A lower bound worked in full for borole (C₄H₅B), (4e, 4o)

The model geometry is planar C2v, with these bond lengths in Å: C1–C2, C3–C4 1.34; C1–C4 1.49; B–C2, B–C3 1.58; C1–H1, C4–H5 1.08; C2–H2, C3–H4 1.08; B–H3 1.17. Angles: C3–B–C2 103°, H2–C2–B 130°, H1–C1–C2 127°. H is the Coulomb Hamiltonian of 4 electrons in the 4 natural orbitals of a ¹A₁ CASSCF/cc-pVDZ solution, with 15 inner orbitals (8 a₁, 1 b₁, 6 b₂) kept full.

Orbitals (C2v labels; main atomic weights):
1 (a₁): σ(C1–C4); C1/C4 2p 76%, C1/C4 2s 21%
2 (a₂): π(C1–C2, C3–C4); C2/C3 2p 62%, C1/C4 2p 37%
3 (a₂): π*(C–C); C1/C4 2p 61%, C2/C3 2p 37%
4 (b₂): σ*(C1–C4); C1/C4 2p 61%, C1/C4 2s 34%

With E_pq = Σ_σ a†_pσ a_qσ, and leaving out the constant energy of the nuclei and inner orbitals, H = Σ h_pq E_pq + ½ Σ (pq|rs)(E_pq E_rs − δ_qr E_ps). The integrals below, rounded to whole millihartrees (mEh), define this finite model, whose lower bounds say nothing about the continuum. Those not related to them by permutation symmetry are zero.
h₁₁ = −2037, h₂₂ = −1315, h₃₃ = −1059, h₄₄ = −1087, h₂₃ = 167
(11|11) = 690, (22|22) = 337, (33|33) = 362, (44|44) = 733, (11|22) = 336, (11|33) = 390, (11|44) = 685, (22|33) = 337, (22|44) = 347, (33|44) = 412
(12|12) = 5, (13|13) = 10, (14|14) = 169, (23|23) = 74, (24|24) = 9, (34|34) = 20
(11|23) = −90, (12|13) = −6, (22|23) = 4, (23|33) = −23, (23|44) = −104, (24|34) = −13

Enclose its lowest singlet energy E by a trial state and a certificate short enough to check.

Energy bounds are rounded outwards (lower ones down, upper ones up), and floors on eigenvalues and the certificate's constant are rounded down. Gaps come from the printed energies.

The determinant Φ with occupations |2200⟩ has E₀ = 2h₁₁ + 2h₂₂ + (11|11) + (22|22) + 4(11|22) − 2(12|12) = −4343. These orthogonal functions have its spin:
E₄₁²Φ/2, with coupling to Φ (14|14) = 169, lies −2h₁₁ + 2h₄₄ − (11|11) + (44|44) − 4(11|22) + 4(22|44) + 2(12|12) − 2(24|24) = 1979 above it
E₃₂²Φ/2, with coupling to Φ (23|23) = 74, lies −2h₂₂ + 2h₃₃ − (22|22) + (33|33) − 4(11|22) + 4(11|33) + 2(12|12) − 2(13|13) = 743 above it
On Φ and these, H − E₀ has the lower triangle [0; 169, 1979; 74, 0, 743]. The coefficients 1, −0.08, −0.1 give E ≤ −4343 − 21.7444/1.0164 ≤ −4364.39. Full CI, which is numerically exact, gives E ≤ −4364.689, so the correlation energy E₀ − E is 21.689 mEh.

On 4 electrons, H is a sum over pairs of K = (h + h′)/3 + v, where h and h′ act on the pair's two electrons and v is their repulsion. A singlet has on average 3 singlet and 3 triplet pairs. Each costs at least K's lowest eigenvalue for its spin (the D condition). The normalized pair 11 has 2×(−2037)/3 + 690 = −668.0, and 12 has (−2037 − 1315)/3 + 336 ± 5. Here are K's blocks, as rounded lower triangles, each with a floor on its eigenvalues that was proved by exact elimination.
Singlet 11, 22, 23, 33, 44: [−668.0; 5.0, −539.7; −8.5, 84.4, −380.3; 10.0, 74.0, 46.2, −344.0; 169.0, 9.0, −18.4, 20.0, 8.3] ≥ −708.1
Singlet 12, 13: [−776.3; −40.3, −632.0] ≥ −786.9
Singlet 14: at least −187.4
Singlet 24, 34: [−444.7; −61.3, −283.3] ≥ −465.4
Triplet 12, 13: [−786.3; −28.3, −652.0] ≥ −792.1
Triplet 14: at least −525.4
Triplet 23: at least −528.4
Triplet 24, 34: [−462.7; −35.3, −323.3] ≥ −471.2
So E ≥ −3×786.9 − 3×792.1 = −4737.0, a gap of 1717% of the correlation energy.

Holes give the Q condition. The full shell has the Fock elements F₁₁ = −2037 + 690 + 2×336 − 5 + 2×390 − 10 + 2×685 − 169 = 1291, F₂₂ = −1315 + 337 + 2×336 − 5 + 2×337 − 74 + 2×347 − 9 = 974, F₃₃ = −1059 + 362 + 2×390 − 10 + 2×337 − 74 + 2×412 − 20 = 1477, F₄₄ = −1087 + 733 + 2×685 − 169 + 2×347 − 9 + 2×412 − 20 = 2336 and F₂₃ = −221, and the energy tr(h + F) = 580. Its 4 holes have −F for h and the same repulsion, and form 3 singlet and 3 triplet pairs.
Singlet 11, 22, 23, 33, 44: [−170.7; 5.0, −312.3; −8.5, 109.8, −406.0; 10.0, 74.0, 71.7, −622.7; 169.0, 9.0, −18.4, 20.0, −824.3] ≥ −867.8
Singlet 12, 13: [−414.0; −22.3, −522.7] ≥ −527.1
Singlet 14: −355.0
Singlet 24, 34: [−747.3; −43.3, −839.0] ≥ −856.3
Triplet 12, 13: [−424.0; −10.3, −542.7] ≥ −543.6
Triplet 14: −693.0
Triplet 23: −554.0
Triplet 24, 34: [−765.3; −17.3, −879.0] ≥ −881.6
So E ≥ 580 − 3×867.8 − 3×881.6 = −4668.2, a gap of 1399%.

Subtracting squares first does better. Let γ_pq = ⟨E_pq⟩ and Γ_pq,rs = Σ_στ ⟨a†_pσ a†_qτ a_sτ a_rσ⟩ = Γ_qp,sr = Γ_rs,pq in a real state, so that ⟨H⟩ = Σ h_pq γ_pq + ½ Σ (pr|qs) Γ_pq,rs. ‖B‖² is ⟨B†B⟩ summed over any spin components, P†_pq = a†_p↑a†_q↓ + a†_q↑a†_p↓ (one term if p = q), and σ_pq = a†_p σ a_q with Pauli's matrices.
s₁ = ‖P†₂₂ + 0.13P†₂₃ + 0.1P†₃₃‖² = 1.0438 − 1.0169γ₂₂ − 0.0269γ₃₃ − 0.286γ₂₃ + 0.5Γ₂₂,₂₂ + 0.0169Γ₂₃,₂₃ + 0.0169Γ₂₃,₃₂ + 0.005Γ₃₃,₃₃ + 0.26Γ₂₂,₂₃ + 0.1Γ₂₂,₃₃ + 0.026Γ₂₃,₃₃
s₂ = ‖σ₁₁ + 0.01σ₂₂‖² = 3γ₁₁ + 0.0003γ₂₂ − 3Γ₁₁,₁₁ − 0.02Γ₁₂,₁₂ − 0.04Γ₁₂,₂₁ − 0.0003Γ₂₂,₂₂
s₃ = ‖σ₄₄‖² = 3γ₄₄ − 3Γ₄₄,₄₄
s₄ = ‖P†₁₁ + 0.09P†₄₄ + 0.01P†₃₃‖² = 1.0082 − γ₁₁ − 0.0001γ₃₃ − 0.0081γ₄₄ + 0.5Γ₁₁,₁₁ + 0.00005Γ₃₃,₃₃ + 0.00405Γ₄₄,₄₄ + 0.01Γ₁₁,₃₃ + 0.09Γ₁₁,₄₄ + 0.0009Γ₃₃,₄₄
s₅ = ‖σ₂₂ − 0.01σ₁₁‖² = 0.0003γ₁₁ + 3γ₂₂ − 0.0003Γ₁₁,₁₁ + 0.02Γ₁₂,₁₂ + 0.04Γ₁₂,₂₁ − 3Γ₂₂,₂₂
s₆ = ‖E₁₃ − 0.63E₁₂ − 0.42E₂₁‖² = 0.1764γ₁₁ + 0.3969γ₂₂ + γ₃₃ − 1.26γ₂₃ + 0.5733Γ₁₂,₂₁ + Γ₁₃,₃₁ + 0.5292Γ₁₁,₂₂ − 0.84Γ₁₁,₂₃ − 1.26Γ₁₂,₃₁

In ⟨H⟩ − 670s₁ − 168.5s₂ − 82.4s₃ − 1212.1s₄ − 88.5s₅ − 9s₆, these coefficients change:
constant: −1.0438×670 − 1.0082×1212.1 ≥ −1921.39
γ₁₁: −2037 − 3×168.5 + 1212.1 − 0.0003×88.5 − 0.1764×9 ≈ −1332.01
γ₂₂: −1315 + 1.0169×670 − 0.0003×168.5 − 3×88.5 − 0.3969×9 ≈ −902.8
γ₃₃: −1059 + 0.0269×670 + 0.0001×1212.1 − 9 ≈ −1049.86
γ₄₄: −1087 − 3×82.4 + 0.0081×1212.1 ≈ −1324.38
γ₂₃: 334 + 0.286×670 + 1.26×9 = 536.96
Γ₁₁,₁₁: 345 + 3×168.5 − 0.5×1212.1 + 0.0003×88.5 ≈ 244.48
Γ₁₂,₁₂: 336 + 0.02×168.5 − 0.02×88.5 = 337.6
Γ₁₂,₂₁: 5 + 0.04×168.5 − 0.04×88.5 − 0.5733×9 ≈ 3.04
Γ₁₃,₃₁: 10 − 9 = 1
Γ₂₂,₂₂: 168.5 − 0.5×670 + 0.0003×168.5 + 3×88.5 ≈ 99.05
Γ₂₃,₂₃: 337 − 0.0169×670 ≈ 325.68
Γ₂₃,₃₂: 74 − 0.0169×670 ≈ 62.68
Γ₃₃,₃₃: 181 − 0.005×670 − 0.00005×1212.1 ≈ 177.59
Γ₄₄,₄₄: 366.5 + 3×82.4 − 0.00405×1212.1 ≈ 608.79
Γ₁₁,₂₂: 5 − 0.5292×9 ≈ 0.24
Γ₁₁,₂₃: −12 + 0.84×9 = −4.44
Γ₁₁,₃₃: 10 − 0.01×1212.1 ≈ −2.12
Γ₁₁,₄₄: 169 − 0.09×1212.1 ≈ 59.91
Γ₁₂,₃₁: −12 + 1.26×9 = −0.66
Γ₂₂,₂₃: 8 − 0.26×670 = −166.2
Γ₂₂,₃₃: 74 − 0.1×670 = 7
Γ₂₃,₃₃: −46 − 0.026×670 = −63.42
Γ₃₃,₄₄: 20 − 0.0009×1212.1 ≈ 18.91
Sharing each, unrounded, among its equal moments gives new integrals, and a new K.
Singlet 11, 22, 23, 33, 44: [−399.06; 0.24, −403.77; −3.14, 9.04, −262.53; −2.12, 7.00, 81.72, −344.73; 59.91, 9.00, −18.38, 18.91, 334.66] ≥ −404.69
Singlet 12, 13: [−404.30; −0.84, −402.96] ≥ −404.71
Singlet 14: at least −31.47
Singlet 24, 34: [−386.39; −27.51, −359.41] ≥ −403.55
Triplet 12, 13: [−410.38; −0.18, −404.96] ≥ −410.39
Triplet 14: at least −369.47
Triplet 23: at least −387.89
Triplet 24, 34: [−404.39; −1.51, −399.41] ≥ −404.82
So E ≥ −1921.39 − 3×404.71 − 3×410.39 = −4366.69, a gap of 9.2%, and with the short trial state −4366.69 ≤ E ≤ −4364.39.

What each square buys, with the weights optimized afresh each time:
square | E ≥ with those up to it | E ≥ with all but it
s₁ | −4503.9 | −4435.8
s₂ | −4435.8 | −4448.8
s₃ | −4417.4 | −4371.7
s₄ | −4411.0 | −4413.6
s₅ | −4381.4 | −4404.5
s₆ | −4366.4 | −4381.4

A semidefinite program over all squares of aa, a†a† and a†a (DQG) certifies −4364.730 (a gap of 0.19%, in 0.07 s). Adding T1 and T2′, the sums of two squares of cubic operators whose three-electron terms cancel, gives −4364.691 (within 0.002 mEh).